A lower bound worked in full for H₂PPH⁺, (4e, 4o)

The model geometry is planar Cs, with these bond lengths in Å: P1–P2 2.00; P1–H1 1.43; P2–H2 1.41; P2–H3 1.40. Angles: H2–P2–P1 127°, H3–P2–P1 120°, H1–P1–P2 90°. Dihedral: H2–P2–P1–H1 0°. H is the Coulomb Hamiltonian of 4 electrons in the 4 natural orbitals of a ¹A′ CASSCF/cc-pVDZ solution, with 14 inner orbitals (12 a′, 2 a″) kept full.

Orbitals (Cs labels; main atomic weights):
1 (a′): σ(P2–H3); H3 1s 44%, P2 3p 39%
2 (a″): π(P1–P2); P2 3p 58%, P1 3p 41%
3 (a″): π*(P1–P2); P1 3p 56%, P2 3p 42%
4 (a′): σ*(P2–H3); H3 1s 51%, P2 3p 25%

With E_pq = Σ_σ a†_pσ a_qσ, and leaving out the constant energy of the nuclei and inner orbitals, H = Σ h_pq E_pq + ½ Σ (pq|rs)(E_pq E_rs − δ_qr E_ps). The integrals below, rounded to whole millihartrees (mEh), define this finite model, whose lower bounds say nothing about the continuum. Those not related to them by permutation symmetry are zero.
h₁₁ = −2054, h₂₂ = −1527, h₃₃ = −1332, h₄₄ = −1340, h₁₄ = 12, h₂₃ = 181
(11|11) = 607, (22|22) = 353, (33|33) = 351, (44|44) = 606, (11|22) = 292, (11|33) = 290, (11|44) = 580, (22|33) = 341, (22|44) = 295, (33|44) = 292
(12|12) = 12, (13|13) = 17, (14|14) = 145, (23|23) = 101, (24|24) = 13, (34|34) = 18
(11|14) = 69, (11|23) = −88, (12|13) = −13, (12|24) = −11, (12|34) = 12, (13|24) = 12, (13|34) = −16, (14|22) = −45, (14|23) = 17, (14|33) = −44, (14|44) = 98, (22|23) = −13, (23|33) = 4, (23|44) = −87, (24|34) = −15

Enclose its lowest singlet energy E by a trial state and a certificate short enough to check.

Energy bounds are rounded outwards (lower ones down, upper ones up), and floors on eigenvalues and the certificate's constant are rounded down. Gaps come from the printed energies.

The determinant Φ with occupations |2200⟩ has E₀ = 2h₁₁ + 2h₂₂ + (11|11) + (22|22) + 4(11|22) − 2(12|12) = −5058. These orthogonal functions have its spin:
E₃₂²Φ/2, with coupling to Φ (23|23) = 101, lies −2h₂₂ + 2h₃₃ − (22|22) + (33|33) − 4(11|22) + 4(11|33) + 2(12|12) − 2(13|13) = 370 above it
E₄₁²Φ/2, with coupling to Φ (14|14) = 145, lies −2h₁₁ + 2h₄₄ − (11|11) + (44|44) − 4(11|22) + 4(22|44) + 2(12|12) − 2(24|24) = 1437 above it
E₃₁²E₄₂²Φ/4, with coupling to Φ 0
On Φ and these, H − E₀ has the lower triangle [0; 101, 370; 145, 0, 1437; 0, 145, 101, 1803]. The coefficients 1, −0.26, −0.1, 0.03 give E ≤ −5058 − 43.3833/1.0785 ≤ −5098.22. Full CI, which is numerically exact, gives E ≤ −5099.668, so the correlation energy E₀ − E is 41.668 mEh.

On 4 electrons, H is a sum over pairs of K = (h + h′)/3 + v, where h and h′ act on the pair's two electrons and v is their repulsion. A singlet has on average 3 singlet and 3 triplet pairs. Each costs at least K's lowest eigenvalue for its spin (the D condition). The normalized pair 11 has 2×(−2054)/3 + 607 = −762.3, and 12 has (−2054 − 1527)/3 + 292 ± 12. Here are K's blocks, as rounded lower triangles, each with a floor on its eigenvalues that was proved by exact elimination.
Singlet 11, 14, 22, 23, 33, 44: [−762.3; 103.2, −406.3; 12.0, −15.6, −665.0; −18.4, 24.0, 66.9, −511.0; 17.0, −22.6, 101.0, 91.0, −537.0; 145.0, 144.2, 13.0, −21.2, 18.0, −287.3] ≥ −816.8
Singlet 12, 13, 24, 34: [−889.7; −40.7, −821.7; −52.0, 29.0, −647.7; 29.0, −56.0, −41.7, −580.7] ≥ −913.7
Triplet 12, 13, 24, 34: [−913.7; −14.7, −855.7; 30.0, −5.0, −673.7; −5.0, 24.0, −11.7, −616.7] ≥ −920.5
Triplet 14: at least −696.4
Triplet 23: −713.0
So E ≥ −3×913.7 − 3×920.5 = −5502.6, a gap of 967% of the correlation energy.

Holes give the Q condition. The full shell has the Fock elements F₁₁ = −2054 + 607 + 2×292 − 12 + 2×290 − 17 + 2×580 − 145 = 703, F₂₂ = −1527 + 353 + 2×292 − 12 + 2×341 − 101 + 2×295 − 13 = 556, F₃₃ = −1332 + 351 + 2×290 − 17 + 2×341 − 101 + 2×292 − 18 = 729, F₄₄ = −1340 + 606 + 2×580 − 145 + 2×295 − 13 + 2×292 − 18 = 1424, F₁₄ = 28 and F₂₃ = −150, and the energy tr(h + F) = −2841. Its 4 holes have −F for h and the same repulsion, and form 3 singlet and 3 triplet pairs.
Singlet 11, 14, 22, 23, 33, 44: [138.3; 84.4, 16.0; 12.0, −15.6, −17.7; −18.4, 24.0, 52.3, 13.7; 17.0, −22.6, 101.0, 76.4, −135.0; 145.0, 125.4, 13.0, −21.2, 18.0, −343.3] ≥ −411.1
Singlet 12, 13, 24, 34: [−115.7; −51.0, −170.3; −65.3, 29.0, −352.0; 29.0, −69.3, −52.0, −407.7] ≥ −447.4
Triplet 12, 13, 24, 34: [−139.7; −25.0, −204.3; 43.3, −5.0, −378.0; −5.0, 37.3, −22.0, −443.7] ≥ −455.5
Triplet 14: −274.0
Triplet 23: at least −188.4
So E ≥ −2841 − 3×447.4 − 3×455.5 = −5549.7, a gap of 1080%.

Subtracting squares first does better. Let γ_pq = ⟨E_pq⟩ and Γ_pq,rs = Σ_στ ⟨a†_pσ a†_qτ a_sτ a_rσ⟩ = Γ_qp,sr = Γ_rs,pq in a real state, so that ⟨H⟩ = Σ h_pq γ_pq + ½ Σ (pr|qs) Γ_pq,rs. ‖B‖² is ⟨B†B⟩ summed over any spin components, P†_pq = a†_p↑a†_q↓ + a†_q↑a†_p↓ (one term if p = q), and σ_pq = a†_p σ a_q with Pauli's matrices.
s₁ = ‖P†₁₁ + 0.11P†₄₄ − 0.07P†₂₃‖² = 1.0219 − γ₁₁ − 0.0049γ₂₂ − 0.0049γ₃₃ − 0.0121γ₄₄ + 0.5Γ₁₁,₁₁ + 0.0049Γ₂₃,₂₃ + 0.0049Γ₂₃,₃₂ + 0.00605Γ₄₄,₄₄ − 0.14Γ₁₁,₂₃ + 0.11Γ₁₁,₄₄ − 0.0154Γ₂₃,₄₄
s₂ = ‖P†₁₄ + 0.53P†₁₁ + 0.06P†₄₄‖² = 2.2845 − 1.2809γ₁₁ − 1.0036γ₄₄ − 1.18γ₁₄ + 0.14045Γ₁₁,₁₁ + Γ₁₄,₁₄ + Γ₁₄,₄₁ + 0.0018Γ₄₄,₄₄ + 1.06Γ₁₁,₁₄ + 0.0318Γ₁₁,₄₄ + 0.12Γ₁₄,₄₄
s₃ = ‖P†₂₂ + 0.59P†₂₃ + 0.25P†₃₃‖² = 1.7587 − 1.3481γ₂₂ − 0.4106γ₃₃ − 1.475γ₂₃ + 0.5Γ₂₂,₂₂ + 0.3481Γ₂₃,₂₃ + 0.3481Γ₂₃,₃₂ + 0.03125Γ₃₃,₃₃ + 1.18Γ₂₂,₂₃ + 0.25Γ₂₂,₃₃ + 0.295Γ₂₃,₃₃
s₄ = ‖σ₁₄ − 0.11σ₄₁ + 0.08σ₂₃ − 0.04σ₃₂‖² = 0.0363γ₁₁ + 0.0048γ₂₂ + 0.0192γ₃₃ + 3γ₄₄ − 2.0242Γ₁₄,₁₄ − 1.0121Γ₁₄,₄₁ − 0.016Γ₂₃,₂₃ − 0.008Γ₂₃,₃₂ + 0.66Γ₁₁,₄₄ + 0.1952Γ₁₂,₃₄ + 0.0976Γ₁₂,₄₃ − 0.3376Γ₁₃,₂₄ − 0.1688Γ₁₃,₄₂ + 0.0192Γ₂₂,₃₃
s₅ = ‖P†₂₂ + 0.44P†₁₁ + 0.27P†₃₃‖² = 1.2665 − 0.1936γ₁₁ − γ₂₂ − 0.0729γ₃₃ + 0.0968Γ₁₁,₁₁ + 0.5Γ₂₂,₂₂ + 0.03645Γ₃₃,₃₃ + 0.44Γ₁₁,₂₂ + 0.1188Γ₁₁,₃₃ + 0.27Γ₂₂,₃₃
s₆ = ‖E₁₂ − 0.95E₃₄ + 0.45E₄₃ − 0.26E₂₁‖² = 0.0676γ₁₁ + γ₂₂ + 0.2025γ₃₃ + 0.9025γ₄₄ + 1.0676Γ₁₂,₂₁ + 1.105Γ₃₄,₄₃ − 0.52Γ₁₁,₂₂ + 1.394Γ₁₃,₂₄ − 2.134Γ₁₄,₂₃ − 0.855Γ₃₃,₄₄
s₇ = ‖E₁₃ − 0.34E₄₃ − 0.28E₁₂‖² = 0.0784γ₂₂ + 1.1156γ₃₃ − 0.56γ₂₃ + 0.0784Γ₁₂,₂₁ + Γ₁₃,₃₁ + 0.1156Γ₃₄,₄₃ − 0.56Γ₁₂,₃₁ + 0.1904Γ₁₃,₂₄ − 0.68Γ₁₃,₃₄
s₈ = ‖E₁₄ + 0.84E₂₃ + 0.25E₃₂ + 0.13E₄₁‖² = 0.0169γ₁₁ + 0.0625γ₂₂ + 0.7056γ₃₃ + γ₄₄ + 1.0169Γ₁₄,₄₁ + 0.7681Γ₂₃,₃₂ + 0.26Γ₁₁,₄₄ + 0.7184Γ₁₂,₄₃ + 1.745Γ₁₃,₄₂ + 0.42Γ₂₂,₃₃
s₉ = ‖E₂₄ − 0.43E₃₄ − 0.28E₂₁‖² = 0.0784γ₁₁ + 1.1849γ₄₄ − 0.56γ₁₄ + 0.0784Γ₁₂,₂₁ + Γ₂₄,₄₂ + 0.1849Γ₃₄,₄₃ − 0.56Γ₁₂,₂₄ + 0.2408Γ₁₃,₂₄ − 0.86Γ₂₄,₄₃

In ⟨H⟩ − 197.4s₁ − 191.2s₂ − 96.1s₃ − 114s₄ − 59.4s₅ − 33s₆ − 47s₇ − 30s₈ − 37s₉, these coefficients change:
constant: −1.0219×197.4 − 2.2845×191.2 − 1.7587×96.1 − 1.2665×59.4 ≥ −882.77
γ₁₁: −2054 + 197.4 + 1.2809×191.2 − 0.0363×114 + 0.1936×59.4 − 0.0676×33 − 0.0169×30 − 0.0784×37 ≈ −1609.97
γ₂₂: −1527 + 0.0049×197.4 + 1.3481×96.1 − 0.0048×114 + 59.4 − 33 − 0.0784×47 − 0.0625×30 ≈ −1376.19
γ₃₃: −1332 + 0.0049×197.4 + 0.4106×96.1 − 0.0192×114 + 0.0729×59.4 − 0.2025×33 − 1.1156×47 − 0.7056×30 ≈ −1369.72
γ₄₄: −1340 + 0.0121×197.4 + 1.0036×191.2 − 3×114 − 0.9025×33 − 30 − 1.1849×37 ≈ −1591.35
γ₁₄: 24 + 1.18×191.2 + 0.56×37 ≈ 270.34
γ₂₃: 362 + 1.475×96.1 + 0.56×47 ≈ 530.07
Γ₁₁,₁₁: 303.5 − 0.5×197.4 − 0.14045×191.2 − 0.0968×59.4 ≈ 172.2
Γ₁₂,₂₁: 12 − 1.0676×33 − 0.0784×47 − 0.0784×37 ≈ −29.82
Γ₁₃,₃₁: 17 − 47 = −30
Γ₁₄,₁₄: 580 − 191.2 + 2.0242×114 ≈ 619.56
Γ₁₄,₄₁: 145 − 191.2 + 1.0121×114 − 1.0169×30 ≈ 38.67
Γ₂₂,₂₂: 176.5 − 0.5×96.1 − 0.5×59.4 = 98.75
Γ₂₃,₂₃: 341 − 0.0049×197.4 − 0.3481×96.1 + 0.016×114 ≈ 308.4
Γ₂₃,₃₂: 101 − 0.0049×197.4 − 0.3481×96.1 + 0.008×114 − 0.7681×30 ≈ 44.45
Γ₂₄,₄₂: 13 − 37 = −24
Γ₃₃,₃₃: 175.5 − 0.03125×96.1 − 0.03645×59.4 ≈ 170.33
Γ₃₄,₄₃: 18 − 1.105×33 − 0.1156×47 − 0.1849×37 ≈ −30.74
Γ₄₄,₄₄: 303 − 0.00605×197.4 − 0.0018×191.2 ≈ 301.46
Γ₁₁,₁₄: 138 − 1.06×191.2 ≈ −64.67
Γ₁₁,₂₂: 12 − 0.44×59.4 + 0.52×33 ≈ 3.02
Γ₁₁,₂₃: −26 + 0.14×197.4 ≈ 1.64
Γ₁₁,₃₃: 17 − 0.1188×59.4 ≈ 9.94
Γ₁₁,₄₄: 145 − 0.11×197.4 − 0.0318×191.2 − 0.66×114 − 0.26×30 ≈ 34.17
Γ₁₂,₂₄: −22 + 0.56×37 = −1.28
Γ₁₂,₃₁: −26 + 0.56×47 = 0.32
Γ₁₂,₃₄: 24 − 0.1952×114 ≈ 1.75
Γ₁₂,₄₃: 34 − 0.0976×114 − 0.7184×30 ≈ 1.32
Γ₁₃,₂₄: 24 + 0.3376×114 − 1.394×33 − 0.1904×47 − 0.2408×37 ≈ −1.37
Γ₁₃,₃₄: −32 + 0.68×47 = −0.04
Γ₁₃,₄₂: 34 + 0.1688×114 − 1.745×30 ≈ 0.89
Γ₁₄,₂₃: 24 + 2.134×33 ≈ 94.42
Γ₁₄,₄₄: 196 − 0.12×191.2 ≈ 173.06
Γ₂₂,₂₃: −26 − 1.18×96.1 ≈ −139.4
Γ₂₂,₃₃: 101 − 0.25×96.1 − 0.0192×114 − 0.27×59.4 − 0.42×30 ≈ 46.15
Γ₂₃,₃₃: 8 − 0.295×96.1 ≈ −20.35
Γ₂₃,₄₄: −30 + 0.0154×197.4 ≈ −26.96
Γ₂₄,₄₃: −30 + 0.86×37 = 1.82
Γ₃₃,₄₄: 18 + 0.855×33 ≈ 46.22
Sharing each, unrounded, among its equal moments gives new integrals, and a new K.
Singlet 11, 14, 22, 23, 33, 44: [−728.92; 17.99, −408.87; 3.02, −15.56, −719.96; 1.16, 59.21, 26.37, −562.45; 9.94, −22.63, 46.15, 110.55, −572.48; 34.17, 186.09, 13.00, −19.06, 46.22, −457.97] ≥ −733.77
Singlet 12, 13, 24, 34: [−733.20; 0.50, −733.23; −0.58, −0.24, −718.18; 1.53, 1.04, 2.25, −725.76] ≥ −733.76
Triplet 12, 13, 24, 34: [−673.57; 0.18, −673.23; −0.70, −1.13, −670.18; 0.21, −1.08, 0.43, −664.28] ≥ −673.73
Triplet 14, 23: [−486.22; 35.21, −651.35] ≥ −658.55
So E ≥ −882.77 − 3×733.77 − 3×673.73 = −5105.27, a gap of 13%, and with the short trial state −5105.27 ≤ E ≤ −5098.22.

What each square buys, with the weights optimized afresh each time:
square | E ≥ with those up to it | E ≥ with all but it
s₁ | −5343 | −5230.3
s₂ | −5210.7 | −5268.5
s₃ | −5175.4 | −5175.9
s₄ | −5149.8 | −5143.1
s₅ | −5145.7 | −5143.3
s₆ | −5130.1 | −5143.0
s₇ | −5120.5 | −5129.7
s₈ | −5117.1 | −5119.1
s₉ | −5104.3 | −5117.1

A semidefinite program over all squares of aa, a†a† and a†a (DQG) certifies −5101.044 (a gap of 3.3%, in 0.02 s). Adding T1 and T2′, the sums of two squares of cubic operators whose three-electron terms cancel, gives −5099.669 (within 0.002 mEh).